Relaxation rate of a birth–death process with mate-limited reproduction

A count n = 0, 1, 2, … rises by one at rate b(n) = 100/(n² + 4) + 3n²/(n + 5) (cooperatively repressed production + mate-limited reproduction) and falls by one at rate d(n) = 0.5n + n(n − 1) (decay + pairwise competition). Bound the generator's gap Δ, with no cut-off on n.

Bounds are rounded outwards (lower ones down, upper ones up), and the constant B in Hardy's inequality is rounded up. Percentages come from the printed bounds.

For any observable f, the differences f(n+1) − f(n) decay under a tridiagonal matrix whose row n is −d(n), a(n) = b(n) + d(n+1), −b(n+1). Constants drop out, so its lowest level is Δ. A positive trial vector with successive ratios v(n) gives Chen's Barta-type bound Δ ≥ inf κ(n), κ = a(n) − d(n)/v(n−1) − b(n+1)v(n).
With v = 1, κ = (4n⁷ + 47n⁶ + 179n⁵ + 513n⁴ + 1377n³ + 5900n² + 15500n + 6000)/[2(n + 6)(n + 5)(n² + 2n + 5)(n² + 4)], and runs 5, 123/14, 7.65, 7.23, 686/87, 9.13, …. Its least value is at n = 0, so Δ ≥ 5.

From π(n+1)/π(n) = b(n)/d(n+1), the equilibrium π runs 0.00053, 0.0264, 0.1805, 0.3421, 0.2705, 0.1242, 0.0412, 0.0112, 0.0026, …, with median 3. Hardy's inequality gives Δ ≥ 1/(4B), where B is the largest product of a tail's probability and the resistance Σ1/(πb) between it and the median. From the unrounded π, the largest on each side are 0.207 × 0.390 for n ≤ 2 and 0.450 × 0.264 for n ≥ 4. So Δ ≥ 1/(4 × 0.119) ≥ 2.10.

To force κ ≥ x, take p(n) = b(n+1)v(n) from the pivots p(n) = a(n) − x − b(n)d(n)/p(n−1). Long values of b, d and a are shown to five digits, but used unrounded:
n | b | d | a | p at x = 7.9, rounded down | at 8, up
0 | 25 | 0 | 25.5 | 17.6 | 17.5
1 | 20.5 | 0.5 | 23.5 | 15.01 | 14.92
2 | 199/14 | 3 | 152/7 | 10.97 | 10.86
3 | 1151/104 | 7.5 | 2607/104 | 9.6 | 9.425
4 | 31/3 | 14 | 197/6 | 9.863 | 9.485
5 | 635/58 | 22.5 | 2549/58 | 11.07 | 9.978
6 | 271/22 | 33 | 636/11 | 13.19 | 9.079
7 | 2997/212 | 45.5 | 74.137 | 17.47 | −4.71
8 | 3589/221 | 60 | 92.740 | – | –
As p(7) ≥ b(8), continue with v = 1. Then κ(8 + j) − 7.9 ≥ (10j⁷ + 638j⁶ + 17118j⁵ + 250313j⁴ + 2150862j³ + 10827035j² + 29437844j + 33169380)/[5(j + 14)(j + 13)(j² + 16j + 68)(j² + 18j + 85)] ≥ 0, so Δ ≥ 7.9. The pivot −4.71 shows that a finite block has a level at or below 8, so Δ ≤ 8.

The same two tests, with x optimized:
pivots kept | tail v | Δ ≥ | Δ ≤ | width over the best upper bound | seconds
2 | 1 | 7.23 | 21.2 | 176% | 0.4
4 | 1 | 7.49 | 11.7 | 53% | 0.3
6 | 1 | 7.77 | 8.56 | 10% | 0.3
7 | 1 | 7.875 | 8.14 | 3.3% | 0.4
9 | 1 | 7.9207 | 7.939 | 0.23% | 0.4
11 | 1 | 7.92355 | 7.92434 | 0.010% | 0.3
13 | 1 | 7.92366 | 7.92369 | <0.001% | 0.3

So 7.92366 ≤ Δ ≤ 7.92369, a width of under 0.001% of the upper bound. Hardy reaches 27% of that bound, and v = 1 reaches 63%. The test function n has ⟨b⟩/Var n ≈ 11.78/1.480, about 1.00 times that bound (uncertified).